Which occupied and virtual blocks of T1 and T2 matter: 6 electrons in 7 orbitals of the singlet [C]=BC

The singlet C₂H₃B (SMILES [C]=BC, with its heavy atoms numbered from the left). Its heavy atoms lie in the xy plane. Bond lengths in Å: C1–B 1.33. We keep 6 electrons in 7 localized RHF/6-31G* orbitals, and freeze the other 14. Filled in the mean field: 1 = σ(C1–B), 2 = sp(C1), 3 = πz(C1–B). Empty: 4 = p(B), 5 = p(C1), 6 = πz*(C1–B), 7 = σ*(C1–B).

H = Σ h_pq E_pq + ½ Σ (pq|rs)(E_pq E_rs − δ_qr E_ps), where E_pq = a_p†a_q + b_p†b_q, and a and b annihilate up and down electrons. Our bounds are for this finite model, defined by these rounded integrals, with h_pq = h_qp, (pq|rs) = (qp|rs) = (rs|pq) and all others zero. Repulsion integrals under 12 were replaced by their mean field. All energies are in millihartree.
h11 = −3339, h22 = −2679, h33 = −2531, h44 = −1927, h55 = −2705, h66 = −2152, h77 = −1981, h12 = −105, h14 = 137, h17 = −312, h24 = −117, h27 = −75, h36 = −342, h45 = −104, h47 = 158, h57 = −18
(11|11) = 718, (11|22) = 428, (11|33) = 508, (11|44) = 436, (11|55) = 527, (11|66) = 479, (11|77) = 619, (22|22) = 609, (22|33) = 413, (22|44) = 287, (22|55) = 550, (22|66) = 407, (22|77) = 433, (33|33) = 452, (33|44) = 363, (33|55) = 448, (33|66) = 437, (33|77) = 471, (44|44) = 504, (44|55) = 314, (44|66) = 396, (44|77) = 427, (55|55) = 637, (55|66) = 429, (55|77) = 502, (66|66) = 455, (66|77) = 468, (77|77) = 580
(12|12) = 19, (13|13) = 76, (14|14) = 35, (15|15) = 53, (16|16) = 25, (17|17) = 118, (23|23) = 36, (24|24) = 30, (25|25) = 82, (26|26) = 46, (27|27) = 27, (34|34) = 12, (35|35) = 18, (36|36) = 118, (37|37) = 30, (46|46) = 19, (47|47) = 32, (56|56) = 16, (57|57) = 33, (67|67) = 41
(11|12) = −28, (11|14) = −43, (11|17) = 60, (11|27) = 47, (11|36) = 37, (22|12) = 30, (22|14) = −17, (22|17) = 86, (22|24) = 80, (22|27) = −34, (22|36) = 130, (22|45) = −12, (22|47) = −17, (22|57) = −14, (33|14) = −24, (33|17) = 40, (33|24) = 18, (33|27) = 26, (33|36) = 43, (44|12) = −31, (44|15) = −17, (44|17) = −54, (44|24) = −38, (44|27) = 41, (44|36) = −66, (55|12) = 32, (55|14) = −28, (55|17) = 122, (55|24) = 58, (55|36) = 126, (66|14) = −14, (66|17) = 21, (66|24) = 12, (66|27) = 26, (66|36) = 16, (77|12) = −19, (77|14) = −27, (77|17) = 55, (77|24) = 12, (77|27) = 34, (77|36) = 33
(12|17) = 24, (12|24) = 14, (12|36) = 30, (13|23) = 21, (13|26) = 36, (13|67) = 50, (14|15) = 17, (14|17) = −14, (14|24) = −13, (14|47) = −26, (15|25) = 43, (15|47) = −13, (15|57) = 36, (16|23) = 18, (16|37) = 26, (17|24) = 32, (17|27) = −17, (17|36) = 89, (23|26) = 36, (23|37) = 13, (24|27) = −18, (24|36) = 42, (25|57) = 24, (26|67) = 23, (27|36) = −18, (35|56) = 16

We want the energy E of the lowest singlet to within 5, using only some blocks of the three-index conditions. A block takes each factor from one class of the mean field's orbitals: occupied (o), {1,2,3}; virtual (v), {4,5,6,7}. The variational 2-RDM (two-electron reduced density matrix) lower bound, or bootstrap, is a semidefinite program. Its unknowns are the one- and two-body moments (expectation values), and it minimizes ⟨H⟩ under conditions that the true state meets. The moments that it finds, the minimizer, need not be those of any state. They can be taken real, and averaged over spin rotations and the changes of orbitals' signs that leave H unchanged. We start with the sum rules ⟨N⟩ = 6, ⟨E_pq N⟩ = 6⟨E_pq⟩ and ⟨S²⟩ = 0, and with ⟨O†O⟩ ≥ 0 for every O that removes two electrons (the P condition), adds two (Q) or moves one (G). At each step we try further conditions, shortlist them, and from that list keep the cheapest that meets the target, or else the cheapest that gains at least three quarters as much as the best. A new block can be a matrix of its own, or share one with other blocks, which adds the entries between them. If it joins the last matrix that we kept, we count only the rise in cost.

For orbital 1, say, α1 = a1†a1, β1 = b1†b1, α1′ = 1 − α1, n1 = E11, m1 = 2 − n1, S1 is its spin, and z1 and d1 project on zero and double occupation. A configuration lists the number of electrons in each orbital. The upper bound comes from a truncated configuration-interaction (CI) trial state, here CISDT (up to three electrons moved from 2220000), at −10257.88. Its main configurations, with their weights rounded down, are 2220000 88.3%, 2020200 2.2%, 2121000 2.2%, 2200020 1.4%, 2111010 1.3%, 2120100 0.70%. We build several such states with the help of full CI, which is affordable here, and pick one with a small error. Full CI also guides the search, by showing how much is left to gain. Numbers are computed in floating point unless they are called proved. Proved bounds are rounded outwards. Unproved energies and gains can be off by 1 in their last digit, as we round them so that they add up. Working uses the printed numbers, an expectation value given without working uses the unrounded moments, and a 0 may be a small number rounded.

Step 1. P, Q and G give −10280.84, which leaves a gap of 22.96. We show a few of the moments, rounded, in units of 10⁻³. We mostly pick ones that differ a lot from the trial state's, or that a test below depends on.
moment | meaning | trial state | minimizer
d6 | πz*(C1–B) doubly occupied | 16 | 27
m3 | holes in πz(C1–B) | 52 | 425
m2n6 | holes in sp(C1) times electrons in πz*(C1–B) | 23 | 91
m3n6 | holes in πz(C1–B) times electrons in πz*(C1–B) | 80 | 119
S3·S5 | spin correlation of πz(C1–B) and p(C1) | 0 | −137
E54 | an electron from p(B) to p(C1) | 42 | 226
E62E23 | electrons from sp(C1) to πz*(C1–B) and from πz(C1–B) to sp(C1) | 18 | −5
Against the trial state, the minimizer changes the terms of H that move no electrons by +93.6. Among the others, it saves most on moving an electron from p(B) to p(C1) (−52.9), then an electron from πz(C1–B) to πz*(C1–B) (−17.7).

To find the numbered tests, we scan thousands of simple three-index inequalities at the minimizer, and pick a few that it breaks, favouring short ones with a large estimated gain.

Erdahl's T1 condition is ⟨O†O + OO†⟩ ≥ 0 for any sum O of products of three annihilators. The three-body terms cancel.
(1) This tests the amplitude for moving an electron from σ(C1–B) to sp(C1) with the T1 operators u = a1a3a6 and v = a2a3a6, writing (u,v) for ⟨u†v + vu†⟩.
(u,u) = ⟨α1α3α6 + α1′α3′α6′⟩ = ⟨½ n6 + ¼ m1m3 − ¼ m1n6 − ¼ m3n6 + ⅓ S1·S3 + ⅓ S1·S6 + ⅓ S3·S6⟩ = ½(71) + ¼(33) − ¼(29) − ¼(119) + ⅓(−7) + ⅓(2) + ⅓(−16) = −0.25, which is already impossible
(v,v) = ⟨α2α3α6 + α2′α3′α6′⟩ = ⟨½ n6 + ¼ m2m3 − ¼ m2n6 − ¼ m3n6 + ⅓ S2·S3 + ⅓ S2·S6 + ⅓ S3·S6⟩ = ½(71) + ¼(116) − ¼(91) − ¼(119) + ⅓(−25) + ⅓(1) + ⅓(−16) ≈ −1.3, which is already impossible
(u,v) = ⟨−a2†a1α3′ + a2†a1α6⟩ = ⟨−⅙ E21m3 + ⅙ E21n6 − ⅙ E23E31 − ⅙ E61E26⟩ = −⅙(−6) + ⅙(−3) − ⅙(−15) − ⅙(0) = 3
For O = u − v, (O,O) = −0.25 + (−1.3) − 2(3) = −7.55, which is impossible. The trial state gives 1.1.

T2 is like T1, but for products of a creator followed by two annihilators.
(2) This tests the amplitude for moving an electron from πz(C1–B) to πz*(C1–B) with the T2 operators u = b6†a3a6, v = b2†a2a6 and w = b2†a2a3.
(u,u) = ⟨α3α6β6′ + α3′α6′β6⟩ = ⟨½ n6 − d6 + ⅔ S3·S6⟩ = ½(71) − 27 + ⅔(−16) ≈ −2.2, which is already impossible
(v,v) = ⟨α2β2′α6 + α2′β2α6′⟩ = ⟨½ m2 − z2 + ⅔ S2·S6⟩ = ½(187) − 56 + ⅔(1) ≈ 38
(w,w) = ⟨α2β2′α3 + α2′β2α3′⟩ = ⟨½ m2 − z2 + ⅔ S2·S3⟩ = ½(187) − 56 + ⅔(−25) ≈ 20.8
(u,v) = ⟨−a2†b6†b2a3⟩ = ⟨⅙ E63m2 − ⅓ E62E23⟩ = ⅙(59) − ⅓(−5) = 11.5
(u,w) = ⟨a2†b6†b2a6⟩ = ⟨−⅔ S2·S6⟩ = −⅔(1) ≈ −0.7
(v,w) = ⟨−a6†a3α2′ + a6†a3β2′⟩ = ⟨⅙ E63m2 − ⅓ E62E23⟩ = ⅙(59) − ⅓(−5) = 11.5
For O = 6u − 2v + w, (O,O) = 36(−2.2) + 4(38) + 20.8 − 24(11.5) + 12(−0.7) − 4(11.5) ≈ −237, which is impossible. The trial state gives 130.

A condition's cost is its number of Lagrange multipliers: one for an equation or inequality, and r(r + 1)/2 for each spin block with r rows, which makes 3724 for P, Q and G. Its least eigenvalue is that of its matrix at the current minimizer, in the moments' units, with a row for each distinct product of operators. Its gain is the rise in the bound when we add it and solve again.
condition | cost | least eigenvalue | gain
T1 on ooo | 37 | 565 | 0.00
T1 on oov | 744 | −4.7 | 0.45
T1 on ovv | 1347 | −6.0 | 1.12
T1 on vvv | 220 | 561 | 0.00
T2 on o†oo | 423 | −0.29 | 0.00
T2 on o†ov | 3294 | −3.5 | 0.61
T2 on o†vv | 1347 | 554 | 0.00
T2 on v†oo | 744 | 550 | 0.00
T2 on v†ov | 5832 | −8.5 | 1.72
T2 on v†vv | 2380 | −5.3 | 0.21
We keep T2 on v†ov, and the gap falls to 21.24.

Step 2.
moment | meaning | trial state | minimizer
d6 | πz*(C1–B) doubly occupied | 16 | 23
m3 | holes in πz(C1–B) | 52 | 426
S3·S5 | spin correlation of πz(C1–B) and p(C1) | 0 | −129
S4·S5 | spin correlation of p(B) and p(C1) | −6 | −41
E54 | an electron from p(B) to p(C1) | 42 | 227

(3) This tests the amplitude for moving an electron from πz(C1–B) to πz*(C1–B) with the T2 operators u = b6†a3a6, v = b2†a2a6 and w = b7†a3a7.
(u,u) = ⟨α3α6β6′ + α3′α6′β6⟩ = ⟨½ n6 − d6 + ⅔ S3·S6⟩ = ½(70) − 23 + ⅔(−14) ≈ 2.7
(v,v) = ⟨α2β2′α6 + α2′β2α6′⟩ = ⟨½ m2 − z2 + ⅔ S2·S6⟩ = ½(190) − 54 + ⅔(2) ≈ 42
(w,w) = ⟨α3α7β7′ + α3′α7′β7⟩ = ⟨½ n7 − d7 + ⅔ S3·S7⟩ = ½(28) − 5 + ⅔(2) ≈ 10.3
(u,v) = ⟨−a2†b6†b2a3⟩ = ⟨⅙ E63m2 − ⅓ E62E23⟩ = ⅙(63) − ⅓(−10) ≈ 13.8
(u,w) = ⟨−a6†b7†b6a7⟩ = ⟨⅔ S6·S7⟩ = ⅔(−4) ≈ −2.7
(v,w) = 0
For O = 3u − v + w, (O,O) = 9(2.7) + 42 + 10.3 − 6(13.8) + 6(−2.7) − 2(0) = −22.4, which is impossible. The trial state gives 25.6.

(4) This tests the amplitude for moving an electron from σ(C1–B) to sp(C1) with the T1 operators u = a1a4a5, v = a2a4a5 and w = a1a4a7.
(u,u) = ⟨α1α4α5 + α1′α4′α5′⟩ = ⟨½ m1 − ¼ m1n4 − ¼ m1n5 + ¼ n4n5 + ⅓ S1·S4 + ⅓ S1·S5 + ⅓ S4·S5⟩ = 5
(v,v) = ⟨α2α4α5 + α2′α4′α5′⟩ = ⟨½ m2 − ¼ m2n4 − ¼ m2n5 + ¼ n4n5 + ⅓ S2·S4 + ⅓ S2·S5 + ⅓ S4·S5⟩ = 4
(w,w) = ⟨α1α4α7 + α1′α4′α7′⟩ = ⟨½ m1 − ¼ m1n4 − ¼ m1n7 + ¼ n4n7 + ⅓ S1·S4 + ⅓ S1·S7 + ⅓ S4·S7⟩ = 2
(u,v) = ⟨−a2†a1 + a2†a1α4 + a2†a1α5⟩ = ⟨−½ E21 + ⅙ E21n4 + ⅙ E21n5 − ⅙ E41E24 − ⅙ E51E25⟩ = −6
(u,w) = ⟨−a7†a5α1′ + a7†a5α4⟩ = ⟨−⅙ E75m1 + ⅙ E75n4 − ⅙ E71E15 − ⅙ E45E74⟩ = −1
(v,w) = ⟨a1†a7†a5a2⟩ = ⟨⅙ E12E75 − ⅙ E72E15⟩ = −2
For O = 2u + 2v + w, (O,O) = 4(5) + 4(4) + 2 + 8(−6) + 4(−1) + 4(−2) = −22, which is impossible. The trial state gives 13.6.

From here on we list a block on its own only if its least eigenvalue is negative, and among the six lowest for single blocks. We try only a few shared matrices: up to five that add a block to the last matrix that we kept and, from step 3, up to two that pair new blocks of the other type, T1 or T2. Where there are more to choose from, we compare their least eigenvalues, and favour low ones. We solve with 14 conditions, and list 8.
condition | cost | least eigenvalue | gain
T1 on oov | 744 | −2.3 | 0.16
T1 on ovv | 1347 | −3.5 | 0.44
T2 on o†ov | 3294 | −2.8 | 0.40
T2 on v†ov and o†oo in one matrix | 3447 | −3.9 | 0.98
T2 on v†ov and o†ov in one matrix | 11934 | −8.5 | 4.12
T2 on v†ov and o†vv in one matrix | 6819 | −4.1 | 0.90
T2 on v†ov and v†oo in one matrix | 4776 | −2.8 | 0.68
T2 on v†ov and v†vv in one matrix | 9676 | −4.9 | 1.52
We keep T2 on v†ov and o†ov in one matrix, and the gap falls to 17.12.

Step 3.
moment | meaning | trial state | minimizer
m3 | holes in πz(C1–B) | 52 | 328
n5 | electrons in p(C1) | 66 | 246
S3·S5 | spin correlation of πz(C1–B) and p(C1) | 0 | −94
E54 | an electron from p(B) to p(C1) | 42 | 183
E63 | an electron from πz(C1–B) to πz*(C1–B) | 60 | 61

We solve with 14 conditions, and list 8.
condition | cost | least eigenvalue | gain
T1 on oov | 744 | −0.99 | 0.03
T1 on ovv | 1347 | −1.7 | 0.07
T2 on v†ov, o†ov and o†oo in one matrix | 5715 | −5.3 | 2.64
T2 on v†ov, o†ov and o†vv in one matrix | 10923 | −4.5 | 2.78
T2 on v†ov, o†ov and v†oo in one matrix | 7800 | −4.6 | 1.54
T2 on v†ov, o†ov and v†vv in one matrix | 15148 | −5.0 | 2.42
T1 on oov and vvv in one matrix | 1732 | −6.3 | 0.58
T1 on oov and ovv in one matrix | 4035 | −5.0 | 1.11
We keep T2 on v†ov, o†ov and o†oo in one matrix, and the gap falls to 14.48.

Step 4. The unit is now 10⁻⁴.
moment | meaning | trial state | minimizer
m3 | holes in πz(C1–B) | 521 | 3258
n5 | electrons in p(C1) | 661 | 2445
S3·S5 | spin correlation of πz(C1–B) and p(C1) | 0 | −972
E54 | an electron from p(B) to p(C1) | 422 | 1792
E63 | an electron from πz(C1–B) to πz*(C1–B) | 604 | 537
Against the trial state, the minimizer changes the terms of H that move no electrons by +71.1. Among the others, it saves most on moving an electron from p(B) to p(C1) (−39.2), then an electron from πz(C1–B) to πz*(C1–B) (−14.6).

We solve with 12 conditions, and list 6.
condition | cost | least eigenvalue | gain
T1 on ovv | 1347 | −11 | 0.02
T2 on v†ov, o†ov, o†oo and o†vv in one matrix | 12381 | −85 | 4.52
T2 on v†ov, o†ov, o†oo and v†oo in one matrix | 8880 | −43 | 1.59
T2 on v†ov, o†ov, o†oo and v†vv in one matrix | 17092 | −43 | 2.98
T1 on oov and vvv in one matrix | 1732 | −34 | 0.41
T1 on oov and ovv in one matrix | 4035 | −29 | 0.24
We keep T2 on v†ov, o†ov, o†oo and o†vv in one matrix, and the gap falls to 9.96.

Step 5.
moment | meaning | trial state | minimizer
m3 | holes in πz(C1–B) | 521 | 2706
n5 | electrons in p(C1) | 661 | 2111
S3·S5 | spin correlation of πz(C1–B) and p(C1) | 0 | −762
E54 | an electron from p(B) to p(C1) | 422 | 1551
E63 | an electron from πz(C1–B) to πz*(C1–B) | 604 | 546

We solve with 10 conditions, and list 5.
condition | cost | least eigenvalue | gain
T1 on ovv | 1347 | −5.8 | 0.01
T2 on v†ov, o†ov, o†oo, o†vv and v†oo in one matrix | 10824 | −33 | 0.68
T2 on v†ov, o†ov, o†oo, o†vv and v†vv in one matrix | 20596 | −54 | 3.61
T1 on oov and ovv in one matrix | 4035 | −12 | 0.08
T1 on ovv and vvv in one matrix | 2599 | −5.8 | 0.01
We keep T2 on v†ov, o†ov, o†oo, o†vv and v†vv in one matrix, and the gap falls to 6.35.

Step 6.
moment | meaning | trial state | minimizer
m3 | holes in πz(C1–B) | 521 | 1360
n5 | electrons in p(C1) | 661 | 1305
S3·S5 | spin correlation of πz(C1–B) and p(C1) | 0 | −253
E54 | an electron from p(B) to p(C1) | 422 | 903
E63 | an electron from πz(C1–B) to πz*(C1–B) | 604 | 586

We solve with 8 conditions, and list 3.
condition | cost | least eigenvalue | gain
T2 on v†ov, o†ov, o†oo, o†vv, v†vv and v†oo in one matrix | 13416 | −11 | 2.19
T1 on oov and ovv in one matrix | 4035 | −5.4 | 0.02
T1 on oov and vvv in one matrix | 1732 | −1.1 | 0.01
We keep T2 on v†ov, o†ov, o†oo, o†vv, v†vv and v†oo in one matrix, and the gap falls to 4.16.

T2′ extends T2 by letting each of its two squares add its own single annihilators, on any of the same orbitals, to O.
These six additions cost 69874, and meet the target. For comparison, P, Q and G would leave 14.07 with all of T1 at a cost of 6958, or 4.16 with all of T2′ at a cost of 74781.

For the conditions that we kept, the Lagrange multipliers write H as a constant plus terms with nonnegative expectation values (a sum-of-squares certificate, too long to print). Rounding them and the trial state, checking in exact arithmetic and rounding the result outwards proves −10262.04 ≤ E ≤ −10257.87.
Evaluating the certificate in the trial state shows where the remaining gap is, rounded so as to add up: 0.10 in P, 0.26 in Q, 0.44 in G and 3.36 in T2 on v†ov, o†ov, o†oo, o†vv, v†vv and v†oo in one matrix. Full CI gives −10261.23, so 3.35 of the gap is the trial state's own error.